Bounds on the spin states of two spin-1/2 ions joined by two ligands at 80°

The cluster has six orbitals and 10 electrons, with model parameters in eV:
- ions A and B: orbital d₁ at ε = −6; U = 8
- ligands L and M: orbitals x and y at ε = −6; U = 4, J = 1.2
Each atom has Σ εᵢnᵢ + U Σ nᵢ↑nᵢ↓, plus Kanamori's (U − 5J/2)nᵢnⱼ − 2J Sᵢ·Sⱼ + J(c†ᵢ↑c†ᵢ↓cⱼ↓cⱼ↑ + h.c.) for each pair of its orbitals. The hopping −t Σσ (c†ᵢσ cⱼσ + h.c.) has t = 0.51 for A(d₁)–L(x) and A(d₁)–M(x); t = −0.51 for B(d₁)–L(x) and B(d₁)–M(x); t = 0.61 for A(d₁)–L(y), B(d₁)–L(y), A(d₁)–M(y) and B(d₁)–M(y); t = −0.1 for A(d₁)–B(d₁).

E(S) is this finite model's lowest energy with total spin S, measured from −36 eV, the rounded minimum without hopping. Which spin is lowest, and how much of the Hilbert space does a proof need?

Bounds are rounded outwards (lower ones down, upper ones up, after a tiny safety margin that can shift even round values). Differences and percentages come from the printed numbers.

Write n(s) for an atom with n electrons and spin s. The atomic multiplets used below are
- A and B: 0(0) at 0; 1(1/2) at −6; 2(0) at −4
- L and M: 2(1) at −11.6; 2(0) at −9.2 and −6.8; 3(1/2) at −12; 4(0) at −12

Sort the states of spin S into classes by the multiplet on each atom, merging classes that differ by a symmetry of the bond pattern. If a state's parts have lengths xₖ, then ⟨H⟩ ≥ Σ fₖxₖ² − 2Σ τₖₗxₖxₗ, where fₖ is class k's atomic energy and τₖₗ, for l < k, is the norm of the hopping between two classes. So this comparison matrix's lowest eigenvalue bounds E(S) from below. The matrix has six classes for S = 0 and four classes for S = 1. Hopping within a class lowers f by the amount shown.

class | A L M B | f | τ to earlier rows, S = 0 | τ to earlier rows, S = 1 | x² at the bound, S = 0 | true weight
1 | 1(1/2) 4(0) 4(0) 1(1/2) | 0 | – | – | 0.627 | 0.697
2 | 2(0) 4(0) 3(1/2) 1(1/2) | 2 | 1.59 to 1, 0.100 within | 1.59 to 1, 0.100 within | 0.330 | 0.280
3 | 2(0) 3(1/2) 3(1/2) 2(0) | 4 | 1.22 to 2 | 1.22 to 2 | 0.018 | 0.015
4 | 2(0) 4(0) 2(1) 2(0) | 4.4 | no such state | 1.12 to 2 | – | –
5 | 2(0) 4(0) 2(0) 2(0) | 6.8 | 1.12 to 2 | no such state | 0.007 | 0.006
6 | 2(0) 4(0) 4(0) 0(0) | 8 | 0.200 to 1, 1.59 to 2 | no such state | 0.014 | 0.002
7 | 2(0) 4(0) 2(0) 2(0) | 9.2 | 1.12 to 2 | no such state | 0.004 | 0.0003

With their entries unrounded, the matrices' lowest eigenvalues are at least −1.183 and −1.046. Next, keep all states below a cut in f. Alone they give an upper bound. Keeping their coupling to the rest, whose own block is replaced by floors from its comparison matrix, gives a lower bound. For S = 0 the cuts keep 1, 9 and 13 of 21 states. The last row is a verified diagonalization, and the others took 0.06 s in all.

method | E(0) | E(1)
classes by charge alone | ≥ −1.153 | ≥ −1.046
classes by multiplet | ≥ −1.183 | ≥ −1.046
cut at 1 eV | [−1.183, 0.001] | [−1.046, 0.001]
cut at 3 eV | [−1.013, −0.883] | [−0.999, −0.875]
cut at 6 eV | [−1.013, −0.950] | [−0.999, −0.998]
all states | [−1.0121, −1.0120] | [−0.9984, −0.9983]

For S = 0 the multiplet bound misses the last row's upper end by 0.171 eV, or 17% of |E(0)|, which measures the gain from hopping. Making the true state's couplings between classes all negative changes nothing, so the slack comes from its parts not attaining the norms and floors. Finer classes needn't help: for S = 0, splitting the charge classes by multiplet lowers the bound. The ground state is a singlet, and the triplet is 13.6 to 13.8 meV higher. Given its upper bound, the rows down to the cut at 3 eV already exclude the other spin shown.

With every hopping scaled, the bound by multiplet and a numerical eigenvector give these brackets.

factor | E(0) | E(1) | width/|E(0)|
0.25 | [−0.0806, −0.0779] | [−0.0786, −0.0772] | 3.5%
0.5 | [−0.321, −0.295] | [−0.3014, −0.2923] | 8.8%
1.5 | [−2.354, −1.936] | [−2.000, −1.899] | 22%
2 | [−3.675, −2.967] | [−3.046, −2.889] | 24%